Temple's inequality by Wick ordering in two dimensions

(a) A particle in two dimensions has H = −∇² + V with V = x⁴/10 + y⁴/5 − x²y/2 + x² + 4y² (ħ²/2m = 1). E₀ is its lowest energy. Enclose E₀ from the mean and variance of H in a Gaussian.
(b) As in (a), with V = x⁴/10 + y⁴/2 − x²y/2 + x² + 4y².
(c) As in (a), with V = x⁴/10 + 2y⁴ − x²y/2 + x² + 4y².

Bounds are rounded outwards (lower ones down, upper ones up), and energy variances are rounded up. Gaps and percentages come from the rounded numbers as printed.

(a) The ground state is unchanged by every reversal of coordinates that keeps V; let E₁ be the next such level. With V₀ = x² + 4y²,
  V − V₀ = (1/10)(x² − 5y²/4 − 5/4)² + (7/160)(y² − 25/7)² + (1/4)(xy − x)² − 5/7
V₀'s first such excited state is the one that grows as x² times its Gaussian, at 1 + 2 + 2 + 2 = 7, so E₁ ≥ 7 − 5/7 = 44/7 = ρ. If E₁ ≥ ρ, then (H − E₀)(H − ρ) ≥ 0, so a state of mean energy η < ρ and variance σ² gives Temple's bounds η − σ²/(ρ − η) ≤ E₀ ≤ η.

If a Gaussian φ² gives x the variance α, the Wick powers :x²: = x² − α, :x³: = x³ − 3αx and :x⁴: = x⁴ − 6αx² + 3α² are orthogonal, with ⟨(:xⁿ:)²⟩ = n!αⁿ. Mixed powers are their products. In them, the constant term of Hφ/φ is η and the rest gives σ².

Take φ = e^(−x²/2 − y²), with variances (1/2, 1/4). Then
  Hφ/φ = x⁴/10 + y⁴/5 − x²y/2 + 3
    = (1/10):x⁴: + (1/5):y⁴: − (1/2):x²y: + (3/10):x²: + (3/10):y²: − (1/4):y: + 249/80
  σ² = (1/10)²(3/2) + (1/5)²(3/32) + (1/2)²(1/8) + (3/10)²(1/2) + (3/10)²(1/8) + (1/4)²(1/4) ≤ 0.122
with 37% of that from :x²:. So η = 249/80 and E₀ ≥ 249/80 − 0.122/(44/7 − 249/80) > 3.0740.

Take φ = e^(−3x²/5 − 21y²/20), with variances (5/12, 5/21). Then
  Hφ/φ = x⁴/10 + y⁴/5 − x²y/2 − 11x²/25 − 41y²/100 + 33/10
    = (1/10):x⁴: + (1/5):y⁴: − (1/2):x²y: − (19/100):x²: − (87/700):y²: − (5/24):y: + 73033/23520
  σ² = (1/10)²(625/864) + (1/5)²(5000/64827) + (1/2)²(125/1512) + (19/100)²(25/72) + (87/700)²(50/441) + (5/24)²(5/21) ≤ 0.0557
with 37% of that from :x²y:. So η = 73033/23520 and E₀ ≥ 73033/23520 − 0.0557/(44/7 − 73033/23520) > 3.0876.

So 3.0876 ≤ E₀ ≤ 3.1052, a gap of 0.57% of the zero-point energy. Numerically (uncertified) E₀ ≈ 3.09572. On the same scale the lower bounds 3.0740 and 3.0876 miss it by 0.70% and 0.26%, and the upper bounds 3.1125 and 3.1052 by 0.54% and 0.31%.

(b) With V₀ = x² + 4y²,
  V − V₀ = (1/10)(x² − 5y²/4 − 5/4)² + (11/32)(y² − 5/11)² + (1/4)(xy − x)² − 5/22
V₀'s first such excited state is the one that grows as x² times its Gaussian, at 1 + 2 + 2 + 2 = 7, so E₁ ≥ 7 − 5/22 > 67/10 = ρ.

Take φ = e^(−x²/2 − y²), with variances (1/2, 1/4). Then
  Hφ/φ = x⁴/10 + y⁴/2 − x²y/2 + 3
    = (1/10):x⁴: + (1/2):y⁴: − (1/2):x²y: + (3/10):x²: + (3/4):y²: − (1/4):y: + 507/160
  σ² = (1/10)²(3/2) + (1/2)²(3/32) + (1/2)²(1/8) + (3/10)²(1/2) + (3/4)²(1/8) + (1/4)²(1/4) ≤ 0.201
with 35% of that from :y²:. So η = 507/160 and E₀ ≥ 507/160 − 0.201/(67/10 − 507/160) > 3.1118.

Take φ = e^(−3x²/5 − 11y²/10), with variances (5/12, 5/22). Then
  Hφ/φ = x⁴/10 + y⁴/2 − x²y/2 − 11x²/25 − 21y²/25 + 17/5
    = (1/10):x⁴: + (1/2):y⁴: − (1/2):x²y: − (19/100):x²: − (87/550):y²: − (5/24):y: + 61087/19360
  σ² = (1/10)²(625/864) + (1/2)²(1875/29282) + (1/2)²(125/1584) + (19/100)²(25/72) + (87/550)²(25/242) + (5/24)²(5/22) ≤ 0.068
with 29% of that from :x²y:. So η = 61087/19360 and E₀ ≥ 61087/19360 − 0.068/(67/10 − 61087/19360) > 3.1361.

So 3.1361 ≤ E₀ ≤ 3.1554, a gap of 0.61% of the zero-point energy. Numerically (uncertified) E₀ ≈ 3.14553. On the same scale the lower bounds 3.1118 and 3.1361 miss it by 1.1% and 0.30%, and the upper bounds 3.1688 and 3.1554 by 0.74% and 0.31%.

(c) With V₀ = x² + 4y²,
  V − V₀ = (1/10)(x² − 5y/2)² + 2(y² − 1/4)² + 3y²/8 − 1/8
V₀'s first such excited state is the one that grows as x² times its Gaussian, at 1 + 2 + 2 + 2 = 7, so E₁ ≥ 7 − 1/8 = 55/8 = ρ.

Take φ = e^(−x²/2 − 3y²/2), with variances (1/2, 1/6). Then
  Hφ/φ = x⁴/10 + 2y⁴ − x²y/2 − 5y² + 4
    = (1/10):x⁴: + 2:y⁴: − (1/2):x²y: + (3/10):x²: − 3:y²: − (1/4):y: + 409/120
  σ² = (1/10)²(3/2) + 2²(1/54) + (1/2)²(1/12) + (3/10)²(1/2) + 3²(1/18) + (1/4)²(1/6) ≤ 0.666
with 75% of that from :y²:. So η = 409/120 and E₀ ≥ 409/120 − 0.666/(55/8 − 409/120) = 50173/15600 > 3.216.

Take φ = e^(−7x²/12 − 5y²/4), with variances (3/7, 1/5). Then
  Hφ/φ = x⁴/10 + 2y⁴ − x²y/2 − 13x²/36 − 9y²/4 + 11/3
    = (1/10):x⁴: + 2:y⁴: − (1/2):x²y: − (131/1260):x²: + (3/20):y²: − (3/14):y: + 12337/3675
  σ² = (1/10)²(1944/2401) + 2²(24/625) + (1/2)²(18/245) + (131/1260)²(18/49) + (3/20)²(2/25) + (3/14)²(1/5) ≤ 0.196
with 78% of that from :y⁴:. So η = 12337/3675 and E₀ ≥ 12337/3675 − 0.196/(55/8 − 12337/3675) > 3.301.

So 3.301 ≤ E₀ ≤ 3.358, a gap of 1.7% of the zero-point energy. Numerically (uncertified) E₀ ≈ 3.3451. On the same scale the lower bounds 3.216 and 3.301 miss it by 3.9% and 1.3%, and the upper bounds 3.409 and 3.358 by 1.9% and 0.39%.